TE gap above band 4 of a rectangular photonic crystal of round holes, with plane group p2gg

Light in the plane of an infinite crystal obeys −∇·(∇H/ε) = (2πν)² H, for the field perpendicular to the plane, where ν is 1 over the vacuum wavelength. The cell is spanned by perpendicular vectors of lengths 1 and 1.5. With centres in fractional coordinates, ε = 1 in discs of radius 0.26 centred at (0.2, 0.35), (0.3, 0.85), (0.7, 0.15) and (0.8, 0.65); and ε = 9 elsewhere. Bound max ν₄(k) and min ν₅(k) over the Brillouin zone.

Bounds, including that on |k|, are rounded outwards (lower ones down, upper ones up). So are the percentages that bound gap/midgap, which come from the printed bounds on ν.

Wave vectors are listed in the reciprocal basis, so exp(2πi G·r) is periodic for integers G = (h, j), and |G|² = h² + (4/9)j². The discs fill f = 4×π×0.26²/1.5 ≈ 0.5663 of the cell. So 1/ε has mean 0.6145 and Fourier coefficients (8/9) × f F S, where F = 2J₁(x)/x at x = 2π|G| × radius, and S is the mean of exp(−2πi G·r) over the centres. These are the first few, with each entry calculated from unrounded values:

G | G² | x | F | S | coefficient
(0, 1) | 4/9 | 1.09 | 0.859 | 0 | 0
(1, 0) | 1 | 1.63 | 0.702 | 0 | 0
(1, 1) | 13/9 | 1.96 | 0.590 | −0.182 | −0.0539
(0, 2) | 16/9 | 2.18 | 0.513 | −0.309 | −0.0798
(1, 2) | 25/9 | 2.72 | 0.319 | 0.905 | 0.1454
(2, 0) | 4 | 3.27 | 0.143 | −0.809 | −0.0584
(0, 3) | 4 | 3.27 | 0.143 | 0 | 0

Write [g] for a function's matrix in the kept plane waves. Ritz's method, with [1/ε], gives upper bounds. By Cauchy–Schwarz, multiplication by a positive g is at least the operator that is [1/g]⁻¹ on those waves and 0 on the rest. Apply that to g = 1/ε − 1/c, with a constant c > 9. The omitted waves then decouple and see ε = c. So replacing [1/ε] by 1/c + [1/g]⁻¹ gives lower bounds, so long as each omitted wave has |k + G|² ≥ cν².

Symmetry and time reversal leave 1/4 of the zone, a quadrilateral with corners Γ = (0, 0), Y = (0, 1/2), X = (1/2, 0) and S = (1/2, 1/2). There |k| ≤ 0.601, so c = (least omitted |G| − 0.601)²/0.66², rounded down, serves up to ν = 0.66. The usual inverse rule, [ε]⁻¹, is the limit c → ∞, which has no such guarantee. Where a coarse search puts the edges:

waves | next G² | c | ν₄ at (0, 1/4) | ν₅ at X | ν₅ by the inverse rule | time
19 | 40/9 | 5.21 | ≤ 0.741, no lower bound | ≤ 0.711, no lower bound | 0.515 | 3 ms
61 | 13 | 20.7 | [0.449, 0.640] | [0.530, 0.673] | 0.552 | 10 ms
199 | 388/9 | 81.6 | [0.470, 0.556] | [0.556, 0.610] | 0.559 | 62 ms
599 | 128 | 263 | [0.473, 0.509] | [0.560, 0.591] | 0.561 | 0.7 s

With 599 waves, the symmetry points and corners have:

k | vacuum ν² | ν₄ | ν₅
Γ | 0, 4/9 (×2), 1 (×2) | [0.472, 0.508] | [0.591, 0.628]
Y | 1/9 (×2), 1 (×2), 10/9 (×4) | [0.468, 0.502] | [0.592, 0.624]
X | 1/4 (×2), 25/36 (×4) | [0.375, 0.400] | [0.560, 0.591]
S | 13/36 (×4), 5/4 (×4) | [0.336, 0.360] | [0.619, 0.655]

The quadratic form is convex in k. So on a triangle, the top Ritz value in the centre's four lowest states is greatest at a corner, and bounds ν₄ from above. Five triangles give ν₄ ≤ 0.571, as the worst cell keeps the better bound that the same test gave on a larger cell, from which it was cut:

corners | its ν there | bound kept from a larger cell
Γ, Y, (1/4, 1/4) | 0.537, 0.543, 0.479 | –
Γ, (1/4, 0), (1/4, 1/4) | 0.548, 0.445, 0.470 | –
(1/4, 0), X, (1/4, 1/4) | 0.443, 0.440, 0.455 | –
(1/4, 1/4), Y, S | 0.460, 0.578, 0.424 | 0.571 on Γ, Y, S
(1/4, 1/4), X, S | 0.469, 0.449, 0.402 | –

For ν₅, take the lower-bound form, replace it by its tangent in k at the centre, and add a large penalty, of rank four, on its own four lowest states there. The least eigenvalue is then at most ν₅², and concave in k, so it's least at a corner. Five triangles give ν₅ ≥ 0.537:

corners | its ν there
Γ, Y, S | 0.544, 0.564, 0.543
Γ, (1/4, 0), (1/4, 1/4) | 0.571, 0.575, 0.552
(1/4, 0), X, (1/4, 1/4) | 0.573, 0.537, 0.565
(1/4, 1/4), X, (1/2, 1/4) | 0.563, 0.540, 0.573
(1/4, 1/4), (1/2, 1/4), S | 0.550, 0.576, 0.609

Now bisect the worst cell repeatedly, each half keeping its parent's bound if that is better.

triangles | max ν₄ ≤ | min ν₅ ≥ | gap/midgap ≥ | time
2 + 2 | 0.599 | 0.523 | not proved | 0.6 s
5 + 5 | 0.571 | 0.537 | not proved | 2.1 s
20 + 20 | 0.518 | 0.558 | 7.4% | 10 s
80 + 80 | 0.510 | 0.560 | 9.3% | 48 s

So 0.510 < ν < 0.560 has no TE mode. Conversely ν₄ ≥ 0.473 at (0, 1/4) and ν₅ ≤ 0.591 at X, which encloses both edges and limits the ratio to 22.2%. Before rounding, the cutoff's uncertainty in those two levels makes up nearly all of the enclosures' combined width. The Ritz states of ν₄ at Γ and ν₅ at X hold 71% and 52% of their electric energy where ε = 9.

With 293 waves and other sizes:

radius | max ν₄ | min ν₅
0.215 | [0.393, 0.417] | [0.452, 0.482]
0.245 | [0.436, 0.475] | [0.517, 0.560]
0.275 | [0.519, 0.621] | [0.602, 0.651]